Ground state of 28 particles with the Coulomb repulsion 1/r on a cone

28 identical classical particles lie on the cone z = 2ρ, ρ ≤ 1 (ρ is the distance from the z axis). Each of the 378 pairs adds v = 1/r, with r the straight-line distance. Enclose the lowest energy E₀ over all configurations.

Bounds, including the cost of any other n, are rounded outwards (lower ones down, upper ones up). Gaps come from the printed bounds.

The tangent in r² at r = 1.8 gives v ≥ 0.83333 − 0.085734r² (rounded outwards). All points lie in a ball of squared radius 1.5625, so Σ_pairs r² ≤ 1225, and E₀ ≥ 209. A regular 28-gon at ρ = 1 has the distances 0.224, 0.445, 0.661, 0.868, 1.064, 1.247, 1.414, 1.564, 1.693, 1.802, 1.888, 1.95, 1.987, 2. Unrounded, they give v = 4.47, 2.25, 1.51, 1.15, 0.940, 0.802, 0.707, 0.640, 0.591, 0.555, 0.530, 0.513, 0.503, 0.500, so E₀ ≤ 432.

The best of 600 numerical descents (point group Cs), with its particles grouped by place on the meridian, and with distances and energies from the unrounded positions:
particles | ρ | z | azimuths φ (°) | nearest r | Σv within
1 | 0 | 0 | – | 0.311 | 0
1 | 0.139 | 0.278 | 23 | 0.311 | 0
1 | 0.203 | 0.406 | 203 | 0.365 | 0
3 | 0.388 | 0.77 to 0.78 | 23 127 279 | 0.54 to 0.56 | 4.596
1 | 0.612 | 1.225 | 203 | 0.656 | 0
5 | 0.68 to 0.7 | 1.35 to 1.41 | 23 84 146 259 322 | 0.66 to 0.7 | 10.426
16 | 1 | 2 | 0 23 45 68 90 113 135 158 181 203 225 247 270 293 315 338 | 0.38 to 0.39 | 118.067
Pairs between rows add 194.608. The total, verified and rounded up, gives E₀ ≤ 327.70.

Let K(x, x′) = Σ_m K_m(s, s′) cos m(φ − φ′), s being the place on the meridian. If each K_m is a positive semidefinite form in a few functions of s, then Σ_ij K, with i = j included, is a sum of squares. Subtracting it and sharing the one-body terms among the pairs gives E₀ ≥ 378 min [v − 2K(x, x′) + W(x) + W(x′)] with W = −K(x, x)/27. With functions adapted to the trial configuration above, a semidefinite program picks K at sampled positions, and the minimum is then bounded rigorously on small cells that cover all positions. Its dual, the relaxed optimum, is a pair distribution that no configuration need have. The table gives its (uncertified) particle count and mean z in zones cut midway between the rows above. Gaps are relative to 28a|v′(a)| = 71.8, with a = 0.390 the median nearest distance.
functions for m = 0, 1, … | relaxed optimum | lower bound | gap | seconds
5 3 2 1 | 2.95 at ≈0, 0.03 at 0.22, 0.36 at 0.49, 3.18 at 0.81, 0.81 at 1.18, 0.05 at 1.45, 20.62 at 1.98 | 294.6 | 46% | 4.9
7 4 3 2 2 1 | 1.81 at ≈0, 0.16 at 0.31, 1.7 at 0.5, 1.3 at 0.71, 3.38 at 1.13, 0.96 at 1.43, 18.69 at 2 | 313.0 | 20% | 6.0
9 7 6 4 3 3 2 1 1 | 1.48 at ≈0, 0.09 at 0.26, 1.87 at 0.42, 2.45 at 0.82, 1.43 at 1.12, 3.69 at 1.38, 16.99 at 2 | 323.34 | 6.1% | 10
12 10 9 7 6 6 5 4 3 2 2 1 1 1 | 1.16 at ≈0, 0.96 at 0.32, 1.03 at 0.4, 3 at 0.8, 0.88 at 1.12, 5.01 at 1.4, 15.96 at 2 | 326.91 | 1.1% | 24
13 12 11 10 8 8 7 6 5 4 3 3 2 1 1 1 | 1.03 at ≈0, 1.19 at 0.3, 0.82 at 0.42, 3.28 at 0.8, 0.5 at 1.25, 5.28 at 1.39, 15.9 at 2 | 327.18 | 0.72% | 51

A harmonic costs nothing on a thin ring where its own sum vanishes. On the trial's largest row, the unrounded angles give Σ_ij cos m(φ − φ′) = 0.002, 0.0009, 0.01, 0.0006, 0.0003, 0.002, 3×10⁻⁵, 1×10⁻⁷, 2×10⁻⁵, 0.005, 0.0007, 0.003, 0.09, 0.04 for m = 1 to 14. Most of the best kernel's gap of 0.52 is lost in passing from sampled positions to whole cells.

The number n of particles with z < 1.6875 is 12 in the trial and 12.1 in the best kernel's relaxed optimum. Once n is fixed, pairs with two, one or no particles there can have separate minima. For n = 12 a new kernel gives 66 × 0.86072 + 192 × 0.86754 + 120 × 0.86777 ≥ 327.50. One more kernel is made for n = 0 to 11 together and one for n = 13 to 28 together (98 s in all), and each n takes the best bound from any kernel, the earlier ones included:
n | E, at least
0 to 9 | 329.58
10 | 328.76
11 | 327.93
12 | 327.50
13 | 327.82
14 | 328.54
15 to 28 | 329.24
Every ground state thus has n = 12, and any other n costs at least 0.12 more. In all, 327.50 ≤ E₀ ≤ 327.70, a gap of 0.28% against the tangent's 165%.